A two-dimensional donor with Rashba and Dresselhaus couplings, in a Zeeman field

In effective atomic units, H = ½p² + 1.75σ_xp_y − 1.25σ_yp_x − 0.25σ_z − 1/r, with Pauli matrices σ. The Rashba and Dresselhaus constants are 1.5 and 0.25, with x along [110]. Enclose E, the second level with J_z = L_z + σ_z/2 ≡ 1/2 mod 2, in the 2D continuum.

Bounds, including intermediate ones, are rounded outwards (lower ones down, upper ones up). Gaps and percentages come from the printed numbers.

Without the attraction, H₀ has the lowest band ½p² − √((1.75p_y)² + (1.25p_x)² + 0.25²). At its minimum the spin makes an angle with the field whose cosine is 4/49, and the energy is E₀ = −1.75²/2 − 0.25²/6.125 ≈ −1.54145.

Giving 0.135p² to the attraction puts its second level in this sector, n = 3/2, at −(2/9)/0.27. Then the band of H₀ − 0.135p² starts at −1.75²/1.46 − 0.73·0.25²/6.125 ≥ −2.1051. Together, E ≥ −2.9282.

To prove E ≥ ε, show that H − ε has at most one negative eigenvalue. For a share t of the kinetic energy, write H − ε = [t(p² + λ²)/2 − 1/r] + W. The bracket is diagonal in the Sturmians, which are Coulomb functions with the common exponent λ and ⟨1/r⟩ = 1. Its entries are tλn − 1, with n = radial nodes + |m| + ½, so only the first few are negative. If W ≥ 0, then W ≥ WP(PWP)⁻¹PW for any projector P (Aronszajn), and with P on a few Sturmians that leaves a finite matrix.

Now P takes all Sturmians with n ≤ N. The upper bound is Rayleigh–Ritz's in the same shells, with its own λ, and both are checked in interval arithmetic.
N | functions | λ | t | lower | upper | gap/binding | seconds, given λ
3/2 | 4 | 2.2 | 0.23 | −2.56 | −0.4 | 4.8 | 0.009
5/2 | 9 | 2.2 | 0.17 | −2.29 | −1.69 | 1.3 | 0.009
9/2 | 25 | 2.2 | 0.126 | −2.069 | −1.939 | 0.29 | 0.01
13/2 | 49 | 2.2 | 0.113 | −2.010 | −1.984 | 0.057 | 0.02
19/2 | 100 | 2.2 | 0.11 | −1.99612 | −1.99441 | 0.0038 | 0.02
27/2 | 196 | 2.2 | 0.109 | −1.995252 | −1.995210 | 9.3e-5 | 0.09
39/2 | 400 | 2.2 | 0.109 | −1.99523025 | −1.99523011 | 3.1e-7 | 0.3
With E₀ = −2417/1568, the binding energy obeys 0.45377602 ≤ E₀ − E ≤ 0.45377617, and relative gaps use its lower end. The earlier lower bound falls short of the best upper one by 206% (shared kinetic energy).

Keeping only the lowest angular momenta, at N = 27/2 and the same λ, with t searched afresh:
max abs(m) | its weight in ψ at N = 39/2 (uncertified) | lower | upper
0 | 0.0250 | −2.98 | −0.4
1 | 0.3534 | −2.51 | −1.57
2 | 0.3912 | −2.22 | −1.87
3 | 0.1056 | −2.11 | −1.904
4 | 0.0938 | −2.035 | −1.979

The best Ritz function's moments (uncertified) are ⟨1/r⟩ ≈ 0.872, ⟨r⟩ ≈ 1.56, ⟨σ_xp_y⟩ ≈ −1.41, ⟨σ_yp_x⟩ ≈ 0.507 and ⟨σ_z⟩ ≈ 0.0478.

Other levels, bounded the same way:
sector | level | lower | upper | level − E ≥ | ≤
J_z ≡ −1/2 mod 2 | 1 | −3.83137 | −3.83136 | −1.83614 | −1.83612
J_z ≡ 1/2 mod 2 | 1 | −4.04008 | −4.04007 | −2.04485 | −2.04483

Varying the Zeeman field:
Zeeman field | E₀ | binding at least | at most
0 | −49/32 | 0.46299 | 0.46300
0.125 | −2405/1568 | 0.45819 | 0.45820
0.25 | −2417/1568 | 0.45377 | 0.45378
0.5 | −2465/1568 | 0.44604 | 0.44605
1 | −2657/1568 | 0.43520 | 0.43521